Partition function of an Ising ferromagnet on a random cubic graph

Spins σ = ±1 on sites a to l have H = −ΣJσσ′ over 18 bonds.
J = 1: ak, bf, dh, dl, ef, eg, ij, kl
J = 2: ac, ae, bc, bd, fj, gl, jk
J = 3: ch, gi, hi
Bound ln Z at kT = 5.

Bounds are rounded outwards (lower ones down, upper ones up), and the gaps between them come from the printed numbers.

As a trial state, keep only the tree ac, ae, bc, bd, ch, fj, gi, gl, hi, ij, jk. Correlations multiply along it, with t₁ = tanh(1/5) = 0.1974, t₂ = tanh(2/5) = 0.3799 and t₃ = tanh(3/5) = 0.5370, so the other bonds' J⟨σσ⟩ are: ak via chij, t₁t₂²t₃²; bf via chij, t₁t₂²t₃²; dh via bc, t₂²t₃; dl via bchig, t₂³t₃³; ef via achij, t₁t₂³t₃²; eg via achi, t₂²t₃³; kl via jig, t₁t₂²t₃. Gibbs–Bogoliubov adds (t₂²t₃ + t₁t₂²t₃ + 2t₁t₂²t₃² + t₂²t₃³ + t₁t₂³t₃² + t₂³t₃³)/T to 12 ln 2 + 7 ln cosh(2/5) + 3 ln cosh(3/5) + ln cosh(1/5), so ln Z ≥ 9.422. Retuning the tree's correlations gives 9.427, with bc moving most, to 0.43.

If a random tree contains each bond with probability ρ, then H is the mean of tree models with couplings J/ρ, and convexity bounds ln Z from above. With the two trees
ae, ak, bc, bf, ch, dl, eg, fj, gi, hi, kl
ac, bd, ch, dh, ef, fj, gi, gl, hi, ij, jk
equally likely, ln Z ≤ 12 ln 2 + 3 ln cosh(4/5) + 5 ln cosh(2/5) + 3 ln cosh(3/5) ≤ 10.091. Weighting all spanning trees by Π|J| makes ρ = |J| times the effective resistance: it runs from about 0.43 on dh to about 0.76 on gi. The unrounded values give 10.063.

Any n sites can hold Σρ ≤ n − 1, and within that limit the best ρ evens out |J|/ρ. Taking the densest part each time, and then contracting it, gives ch, gi, hi, with Σ|J| = 9 for three tree bonds; then the rest, with Σ|J| = 22 for eight tree bonds. So ln Z ≤ 12 ln 2 + 3 ln cosh(3/5) + 8 ln cosh(11/20) ≤ 9.982, whatever the signs.

Splitting Z by the relative signs of some spins merges them into one, which feels the sum of their fields. Each line bounds one branch's ln Z with its own best ρ, after any constant ΣJσσ′/T among the merged spins.
c = d: field 2a + 4b + 4h + l; 11 ln 2 + 2 ln cosh(4/5) + 3 ln cosh(3/5) + 5 ln cosh(14/25) ≤ 9.4627
c = −d: field 2a + 2h − l; 11 ln 2 + 2 ln cosh(3/5) + 7 ln cosh(18/35) + ln cosh(1/5) ≤ 8.8724
c = d = k: field 3a + 4b + 4h + 2j + 2l; 10 ln 2 + 2 ln cosh(4/5) + 3 ln cosh(2/3) + 4 ln cosh(13/20) ≤ 8.92688
c = d = −k: field a + 4b + 4h − 2j; 10 ln 2 + 2 ln cosh(4/5) + 4 ln cosh(3/5) + 2 ln cosh(1/2) + ln cosh(2/5) ≤ 8.51171
c = −d = k: field 3a + 2h + 2j; 10 ln 2 + 3 ln cosh(3/5) + 4 ln cosh(11/20) + ln cosh(2/5) + ln cosh(1/5) ≤ 8.11646
c = −d = −k: field a + 2h − 2j − 2l; 10 ln 2 + 5 ln cosh(3/5) + 3 ln cosh(7/15) + ln cosh(1/5) ≤ 8.11748
The table sums Z over these branches and those of further splits, giving each its own retuned tree for the lower bound. The spins are picked greedily for the upper bound, in an untimed search. Gaps are relative to ln Z − 12 ln 2, which by enumeration is 1.262.
spins merged | ln Z ≥ | ln Z ≤ | gap | time
cd | 9.458 | 9.904 | 35% | 0.09 s
cdk | 9.472 | 9.863 | 31% | 0.2 s
cdki | 9.510 | 9.784 | 22% | 0.3 s
cdkil | 9.533 | 9.712 | 14% | 0.5 s
cdkile | 9.559 | 9.679 | 9.5% | 0.7 s
cdkilef | 9.579 | 9.580 | 0.079% | 0.1 s

Of one ring of 4 bonds, none is frustrated; of six rings of 5 bonds, none is frustrated. Enumeration gives the levels −31 (×2), −23 (×10), −21 (×16), −19 (×12), … and ln Z = 9.580. Bethe's choice ρ = 1 gives 9.533, which the bounds already show to be too low. At other temperatures, without branching, ln Z is bounded as follows.
T | tree ≥ | exact | reweighted ≤
20 | 8.38 | 8.40 | 8.43
10 | 8.59 | 8.63 | 8.75
5/2 | 13.39 | 13.58 | 14.20
5/4 | 25.50 | 25.50 | 25.62